The mixture A₆B₂ in a one-dimensional trap, with contact forces

Six bosons A of mass 1 and two bosons B of mass 1 move in ℝ, each with p²/2m + ½mx² (ħ = ω = 1). A pair at distance r has V = 0.1δ(r) for AA, V = 0.1δ(r) for AB and V = 0 for BB. E is the ground-state energy.

Bounds, including those on the pairs' levels, are rounded outwards (lower ones down, upper ones up). The gap and its percentage come from the printed numbers.

The total mass is 6 + 2 = 8. Post's identity makes H − 1/2 a sum of pair terms ½wp² + ½kr² + V, with k = mm′/8 and w = (m + m′)²/(8mm′). For gδ(r) the lowest level is η√(wk), where 2Γ(¾ − η/2)/Γ(¼ − η/2) = −γ and γ = g/(w³k)^¼.
pair | number | k | w | √(wk) | γ | η | level ≥
AA | 15 | 1/8 | 1/2 | 0.2500 | 0.2828 | 0.6431 | 0.1607
AB | 12 | 1/8 | 1/2 | 0.2500 | 0.2828 | 0.6431 | 0.1607
BB | 1 | 1/8 | 1/2 | 0.2500 | 0 | 0.5000 | 0.1250
So E ≥ 0.5 + 15 × 0.1607 + 12 × 0.1607 + 0.1250 = 4.9639.

The internal kinetic energy of A₆ and B₂ can be reshared, since any normalized mix of pᵢ − P/N, pⱼ − P′/N′ and two species' relative momentum is conjugate to r, with P and P′ their total momenta. A share s from N bosons of total mass M gives like pairs w = 4s/M, and n unlike pairs √w = Σ√(s(N − 1)²/Mn) + √((M + M′)²/8MM′n). A gives 0.75 (was 3/4) to AA and 0.25 (was 1/4) to AB; B gives 0.71 (was 3/4) to AB and 0.29 (was 1/4) to BB (20 ms to optimize).
pair | w, rounded down | √(wk) | γ | η | level ≥
AA | 0.75 × 2/3 ≥ 0.50000 | 0.2500 | 0.2828 | 0.6431 | 0.1607
AB | [√(0.25 × 25/72) + √(0.71 × 1/24) + √(1/18)]² ≥ 0.49326 | 0.2483 | 0.28574 | 0.6445 | 0.1600
BB | 0.29 × 2 ≥ 0.58000 | 0.2693 | 0 | 0.5000 | 0.1346
Now E ≥ 0.5 + 15 × 0.1607 + 12 × 0.1600 + 0.1346 = 4.9651.

From above take exp(−½Σar²), with a = 0.11 for AA, 0.11 for AB and 0.13 for BB. A pair has ⟨r²⟩ = (1/2)R and ⟨δ⟩ = 1/√(πR), where R is its resistance in a network of conductances a. Modes within A have stiffness 6 × 0.11 + 2 × 0.11 = 0.88 and within B have stiffness 6 × 0.11 + 2 × 0.13 = 0.92. Energies are rounded up.
pair | R | (1/4)a(1/m + 1/m′) | (1/4)kR | ⟨V⟩ | all such pairs
AA | 2/0.88 ≈ 2.2727 | 0.05500 | 0.07103 | 0.03743 | 2.45190
AB | (5/6)/0.88 + (1/2)/0.92 + 1/1.320 ≈ 2.24802 | 0.05500 | 0.07026 | 0.03763 | 1.95468
BB | 2/0.92 ≈ 2.174 | 0.06500 | 0.06794 | 0 | 0.13294
With the centre of mass, E ≤ 5.0396.

So 4.9651 ≤ E ≤ 5.0396. The gap 0.0745 is 7.4% of the trial state's Σ|⟨V⟩| = 1.01, and resharing gained little. Gaussians of the unrounded widths overshoot the reshared levels by totals of 0.0414 for AA, 0.0330 for AB and under 0.0001 for BB, leaving 0.0001 for the trial state's extra kinetic energy and rounding.

Changing only AB gives:
V for AB | A's share to AB | Post | reshared | upper
−0.1δ(r) | 0.37 | 3.999 | 4.024 | 4.104
0.05δ(r) | 0.26 | 4.761 | 4.762 | 4.813
0.2δ(r) | 0.25 | 5.309 | 5.309 | 5.476